A one-dimensional cluster A₂BC with contact forces

The real line holds two bosons A of mass 1, one particle B of mass 1 and one particle C of mass 2. H = Σpᵢ²/2mᵢ + Σgᵢⱼδ(xᵢ − xⱼ) over six pairs (ħ = 1), where g(AA) = −1, g(AB) = −3, g(AC) = −1 and g(BC) = −4. Is A₂BC stable, and where is the bottom E of its spectrum?

Decimal bounds, including those on the margin of stability, are rounded outwards (lower ones down, upper ones up). Percentages come from the printed bounds.

A pair of reduced mass μ has the cusp exp(−κ|x|), with κ = −μg: κ(AA) = 1 × 1/2 = 1/2, κ(AB) = 3 × 1/2 = 3/2, κ(AC) = 1 × 2/3 = 2/3 and κ(BC) = 4 × 2/3 = 8/3. So A₂ is bound at −½ × 1/2 × 1 = −1/4, AB is bound at −½ × 3/2 × 3 = −9/4, AC is bound at −½ × 2/3 × 1 = −1/3 and BC is bound at −½ × 8/3 × 4 = −16/3.

Hall–Post: the internal kinetic energy is the sum of the pairs' relative ones with weights (mᵢ + mⱼ)/5, and each weight divides that pair's energy. That gives E ≥ −(1/4)/(2/5) − 2 × (9/4)/(2/5) − 2 × (1/3)/(3/5) − (16/3)/(3/5) = −175/8 = −21.8750.

Barta: E is at least the least Hψ/ψ of any positive ψ. The product ψ of the six cusps cancels every δ, and decays in each gap at the rate a = Σκ of the pairs spanning it. With vᵢ = −∂ᵢ ln ψ/mᵢ, the six orderings up to reflection have
ordering | a | v | Hψ/ψ = −Σ½mv² | probability
AABC | 8/3, 13/3, 4 | −8/3, −5/3, 1/3, 2 | −32/9 − 25/18 − 1/18 − 4 = −9 | 544/2553
AACB | 8/3, 13/3, 17/3 | −8/3, −5/3, −2/3, 17/3 | −32/9 − 25/18 − 4/9 − 289/18 = −193/9 | 128/851
ABAC | 8/3, 16/3, 4 | −8/3, −8/3, 4/3, 2 | −32/9 − 32/9 − 8/9 − 4 = −12 | 442/2553
ABCA | 8/3, 16/3, 8/3 | −8/3, −8/3, 4/3, 8/3 | −32/9 − 32/9 − 16/9 − 32/9 = −112/9 | 221/851
ACAB | 8/3, 16/3, 17/3 | −8/3, −4/3, −1/3, 17/3 | −32/9 − 16/9 − 1/18 − 289/18 = −193/9 | 104/851
BAAC | 17/3, 16/3, 4 | −17/3, 1/3, 4/3, 2 | −289/18 − 1/18 − 8/9 − 4 = −21 | 208/2553
The least value, in AACB and ACAB, proves E ≥ −193/9 ≥ −21.4445. The probabilities go as 1/Πa, and averaging gives E ≤ −37744/2553 ≤ −14.7841.

The v need not be a gradient. Squaring ∂ᵢ + mᵢvᵢ proves E ≥ −max Σ½mv² whenever the separation speeds of two neighbours, before and after their exchange, add up to at least −2g: 2 for AA, 6 for AB, 2 for AC and 8 for BC. The optimum rounds to this, with v reversed and negated in mirror images.
ordering | v | Σ½mv²
AABC | −3.21, −2.21, −0.15, 2.79 | 15.38945
AACB | −2.49, −1.49, −0.36, 4.7 | 15.3847
ABAC | −3.56, −2.43, 1.51, 2.23 | 15.4022
ABCA | −3.46, −2.46, 1.54, 2.82 | 15.3594
ACAB | −2.36, −1.1, −0.23, 4.77 | 15.3977
BAAC | −4.79, 0.08, 1.08, 1.82 | 15.37085
In ABCA, for instance, AB has 1 + 5 = 6 with BACA, BC has 4 + 4 = 8 with ACBA and CA has 1.28 + 0.72 = 2 with ABAC. Hence E ≥ −15.4022.

For an upper bound, let the rate in a gap depend freely on the two groups that it separates: a = 2.9 for A–ABC, 5.1 for B–A₂C, 4.5 for C–A₂B, 4.6 for A₂–BC and 5.5 for AB–AC.
ordering | probability, rounded to sum to 1 | v | Σ½mv² | contacts Σga
AABC | 0.1912 | −2.9, −1.7, 0.1, 2.25 | 10.72 | −2.9 − 13.8 − 18 = −34.7
AACB | 0.1687 | −2.9, −1.7, −0.25, 5.1 | 18.72 | −2.9 − 4.6 − 20.4 = −27.9
ABAC | 0.1599 | −2.9, −2.6, 1, 2.25 | 13.15 | −8.7 − 16.5 − 4.5 = −29.7
ABCA | 0.2482 | −2.9, −2.6, 1.3, 2.9 | 13.48 | −8.7 − 22 − 2.9 = −33.6
ACAB | 0.1411 | −2.9, −1.3, 0.4, 5.1 | 18.98 | −2.9 − 5.5 − 15.3 = −23.7
BAAC | 0.0909 | −5.1, −0.4, 1, 2.25 | 18.65 | −15.3 − 5.5 − 4.5 = −25.3
The unrounded entries give E ≤ −15.0452, and sums of 3, 8 and 24 such functions, with identical particles told apart and then symmetrized, give −15.0882, −15.1370 and −15.1605 (1.4 s).

Against E ≤ −15.1605, relative gaps are 44% for Hall–Post, 41% for Barta and 1.5% for the unrounded v, whose bound is −15.3829 (20 ms). Uncertified, the optimum's multipliers (and the trial state) give probability 0.230 (0.243) to ABCA, 0.160 (0.179) to AABC and 0.190 (0.176) to AACB, the trial state's three likeliest orderings, while ⟨δ⟩ is 1.50 (1.54) for AA, 2.18 (2.11) for AB, 1.80 (1.88) for AC and 3.15 (3.09) for BC.

The same bound on the fragments gives thresholds of at least −9.5819 for A + ABC, at least −5.8196 for C + A₂B, −67/12 for A₂ + BC, −31/12 for AB + AC and at least −1.2223 for B + A₂C. So A₂BC is stable, by at least 5.5786, or about 37% of |E|.